Ising model on the bcc lattice, with J₁, J₃, J₄ and J₆

The infinite bcc lattice consists of the integer points (x, y, z) with all three coordinates even or all odd, with metric R² = x² + y² + z². Each site has a spin σ = ±1, and H = Σ J σᵢσⱼ, counting each pair once, with couplings labelled by symmetry class.

class | R² | example | pairs per site
1 | 3 | (0,0,0) to (1,1,1) | 4
3 | 8 | (0,0,0) to (2,2,0) | 6
4 | 11 | (0,0,0) to (3,1,1) | 12
6 | 16 | (0,0,0) to (4,0,0) | 3

Bound the ground-state energy per site, E₀, for (J₁, J₃, J₄, J₆) = (3, −2, −1, 1) and (5, 5, 2, 4).

With spatial averages C = ⟨σᵢσⱼ⟩, the energy per site is E = 4J₁C₁ + 6J₃C₃ + 12J₄C₄ + 3J₆C₆. An inequality that holds in every state of a small cluster can be averaged over all the cluster's symmetry images. That makes it a linear constraint on these moments in any configuration, periodic or not. Below, a, b, c, … are the values on a cluster's sites, in order, and brackets give the classes of their pairs. Each step adds a constraint that the last optimum violates, and minimizes E again. The steps were picked from a wider search, with the final certificate known.

For (3, −2, −1, 1), E = 12C₁ − 12C₃ − 12C₄ + 3C₆. Term by term, E ≥ −39 at the moments (C₁, C₃, C₄, C₆) = (−1, 1, 1, −1).
On the right triangle a (−2,0,0), b (0,2,0), c (1,1,1) [bc in class 1; ab in 3; ac in 4], ⟨(b+c−a)²⟩ = 3 + 2C₁ − 2C₃ − 2C₄ ≥ 1, as the sum is odd, so L₁ = 1 + C₁ − C₃ − C₄ ≥ 0. It was −2 at the last optimum; now linear programming gives E ≥ −15 at (−1, 1, −1, −1).
On the right triangle a (−2,0,0), b (2,0,0), c (0,2,0) [ac, bc in 3; ab in 6], (a+b−c)² ≥ 1 gives L₂ = 1 − 2C₃ + C₆ ≥ 0. It was −2, but (−1, 0, 0, −1) still reaches −15.
On a (0,0,0), b (0,2,0), c (1,1,1), d (3,1,1), e (0,0,2) [ac, bc, ce in 1; ab, ae, cd in a further class 2, with R² = 4; be in 3; ad, bd, de in 4], ⟨(2a+b+2c−2d+e)²⟩ = 14 + 16C₁ + 2C₃ − 16C₄, so L₃ = 7 + 8C₁ + C₃ − 8C₄ ≥ 0. It was −1; now E ≥ −43/3 at (−1, 1/9, −1/9, −7/9).
On a (0,0,0), b (2,0,0), c (0,2,0), d (2,2,0), e (1,1,1), f (1,1,3) [ae, be, ce, de in 1; ab, ac, bd, cd, ef in 2; ad, bc in 3; af, bf, cf, df in 4], ⟨(a+b+c+d+2e−2f)²⟩ = 12 + 16C₁ + 4C₃ − 16C₄, so L₄ = 3 + 4C₁ + C₃ − 4C₄ ≥ 0. It was −4/9; now E ≥ −69/5 at (−1, 1/5, −1/5, −3/5).
On a (−1,1,−1), b (0,0,0), c (2,0,0), d (0,2,0), e (2,2,0), f (−1,1,1), g (1,1,1) [ab, ad, bf, bg, cg, df, dg, eg in 1; af, bc, bd, ce, de, fg in 2; ag, be, cd in 3; ac, ae, cf, ef in 4], ⟨(a+b−c+d−e+f−g)²⟩ = 7 + 8C₁ − 6C₃ − 8C₄ ≥ 1, so L₅ = 3 + 4C₁ − 3C₃ − 4C₄ ≥ 0. It was −4/5; now E ≥ −12 at (−1, 0, −1/4, −1).
On a (0,0,0), b (2,2,0), c (1,−1,1), d (3,1,1), e (0,0,2) [ac, bd, ce in 1; ae in 2; ab, cd in 3; ad, bc, de in 4; be in a further class 5, with R² = 12], ⟨(a−b+c−d+e)²⟩ = 5 + 6C₁ − 4C₃ − 6C₄ + 2C₂ − 2C₅ ≥ 1, so 2 + 3C₁ − 2C₃ − 3C₄ + C₂ − C₅ ≥ 0. On a (1,1,−1), b (2,0,0), c (0,2,0), d (−1,−1,1), e (0,0,2) [ab, ac, de in 1; bc, be, ce in 3; ae, bd, cd in 4; ad in 5], ⟨(a+b+c−d−e)²⟩ = 5 + 6C₁ − 2C₃ − 6C₄ − 2C₅ ≥ 1, so 2 + 3C₁ − C₃ − 3C₄ − C₅ ≥ 0. On a (−2,0,0), b (0,0,0), c (2,0,0), d (0,−2,2), e (0,2,2) [ab, bc in 2; bd, be in 3; ad, ae, cd, ce in 5; ac, de in 6], ⟨(a−b+c+d+e)²⟩ = 5 − 4C₃ + 4C₆ − 4C₂ + 8C₅ ≥ 1, so 1 − C₃ + C₆ − C₂ + 2C₅ ≥ 0. Adding these three cancels C₂ and C₅ and leaves L₆ = 5 + 6C₁ − 4C₃ − 6C₄ + C₆ ≥ 0. It was −1/2; now E ≥ −57/5 at (−1, 1/5, −2/5, −3/5).
The certificate is E + 57/5 = (9/5)L₂ + (6/5)L₅ + (6/5)L₆, in which no term is negative. From above, a search of periodic cells suggests σ = −1 only where x + y + z ≡ 0, 2 mod 5 (5-site cell). Per cell 14 of 20, 12 of 30, 24 of 60 and 12 of 15 pairs are antiparallel, and the moments are (−2/5, 1/5, 1/5, −3/5), so E₀ = −57/5.
Relative to the ordering energy (a uniformly random configuration’s energy minus this one’s), 57/5, the gap went 242%, 32%, 32%, 26%, 21%, 5.3%, 0, and dropping one constraint reopens it to 32% (L₂), 5.3% (L₅) or 5.3% (L₆). The simpler choice of σ = −1 only where x ≡ 0 mod 2 (2-site cell, B2 order) has moments (−1, 1, −1, 1), so the certificate's nonzero term is L₆ = 2, and it lies (6/5)·2 = 12/5 above the lower bound.

For (5, 5, 2, 4), E = 20C₁ + 30C₃ + 24C₄ + 12C₆. With L₁ to L₆, E ≥ −86 at (−1, −1, −1, −1).
On (0,0,0), (4,0,0), (1,1,1) [ac in 1; bc in 4; ab in 6], (a+b+c)² ≥ 1 gives L₇ = 1 + C₁ + C₄ + C₆ ≥ 0. It was −2; now E ≥ −62 at (−1, −1, −1, 1).
On (2,0,0), (0,2,0), (0,0,2) [all pairs in class 3], (a+b+c)² ≥ 1 gives L₈ = 1 + 3C₃ ≥ 0. It was −2; now E ≥ −42 at (−1, −1/3, −1, 1).
On (0,0,0), (3,1,1), (1,3,1) [bc in 3; ab, ac in 4], (a+b+c)² ≥ 1 gives L₉ = 1 + C₃ + 2C₄ ≥ 0. It was −4/3; now E ≥ −34 at (−1, −1/3, −1/3, 1/3).
On (0,0,0), (2,2,0), (1,1,1) [ac, bc in 1; ab in 3], (a+b+c)² ≥ 1 gives L₁₀ = 1 + 2C₁ + C₃ ≥ 0. It was −4/3; now E ≥ −86/3 at (−1/3, −1/3, −1/3, −1/3).
On a (0,0,−2), b (0,−2,0), c (−2,0,0), d (2,0,0), e (0,2,0), f (1,1,1), g (0,0,2), add these lines, whose means follow the arrows:
  df + ef + fg → 3C₁
  ab + ac + ad + ae + bc + bd + bg + ce + cg + de + dg + eg → 12C₃
  af + bf + cf → 3C₄
  ag + be + cd → 3C₆
Over 2⁷ states the least sum is −3, so L₁₁ = 1 + C₁ + 4C₃ + C₄ + C₆ ≥ 0. It was −4/3; now E ≥ −22 at (−1/2, 0, −1/2, 0).
On a (0,0,−2), b (2,0,−2), c (1,−1,−1), d (1,1,−1), e (0,−2,0), f (2,−2,0), g (−2,0,0), k (0,0,0), l (2,0,0), m (4,0,0), o (0,2,0), p (2,2,0), r (1,−1,1), s (1,1,1), t (0,0,2), u (2,0,2), add:
  6(ac + ad + bc + bd + ce + cf + do + dp + er + fr + os + ps + rt + ru + st + su) → 96C₁
  9(ag + bm + eg + fm + go + gt + mp + mu) + 8(ae + ao + bf + bp + et + fu + ot + pu) + 4(cs + dr) → 144C₃
  6(ar + as + br + bs + cg + cm + co + cp + ct + cu + de + df + dg + dm + dt + du + es + fs + gr + gs + mr + ms + or + pr) → 144C₄
  16(at + bu + eo + fp) + 4(gl + km) → 72C₆
  4(cd + cr + ds + rs) − (ak + bl + ek + fl + ko + kt + lp + lu) − 4(gk + lm) → 0, in class 2
Over 2¹⁶ states the least sum is −88, so L₁₂ = 11 + 12C₁ + 18C₃ + 18C₄ + 9C₆ ≥ 0. It was −4; now E ≥ −52/3 at (−5/12, −1/6, −5/12, 1/2).
On a cluster of 17 sites, optimized weights (not listed), checked on all 2¹⁷ states, give L₁₃ = 35 + 64C₁ + 90C₃ + 72C₄ + 31C₆ ≥ 0. It was −127/6; now E ≥ −1184/87 at (23/87, 0, −9/29, −83/87).
The certificate is E + 1184/87 = (57/58)L₇ + (63/58)L₁₁ + (34/87)L₁₂ + (6/29)L₁₃. Take σ = −1 only at (0,0,−2), (1,1,−1), (0,−2,0), (−2,0,0), (0,0,0), (−2,2,0), (1,−1,1), (−1,1,1), (3,3,1), (0,−2,2), (−2,0,2), (−2,2,2), (3,1,3), (−1,3,3), (1,3,3), (1,1,5), with periods (4,4,0), (4,0,4), (0,4,4) (32-site cell). Per cell 44 of 128, 96 of 192, 252 of 384 and 96 of 96 pairs are antiparallel, and the moments are (5/16, 0, −5/16, −1), so −1184/87 ≤ E₀ ≤ −53/4. The gap, (34/87)·(1/8) + (6/29)·(3/2) = 125/348, comes from L₁₂ = 1/8 and L₁₃ = 3/2. The search did not close it.
Relative to the ordering energy, 53/4, the gap went 549%, 368%, 217%, 157%, 116%, 66%, 31%, 2.7%, and dropping one constraint widens it to 2.9% (L₇), 6.9% (L₁₁), 5.7% (L₁₂) or 31% (L₁₃). The simpler choice of σ = −1 only where x + y − z ≡ 0, 1, 2, 3 mod 8 (8-site cell) has moments (1/4, 0, −1/4, −1), so the certificate's nonzero terms are L₁₂ = 1/2 and L₁₃ = 2, and it lies (34/87)·(1/2) + (6/29)·2 = 53/87 above the lower bound.

The searches whose results were kept took 3 s.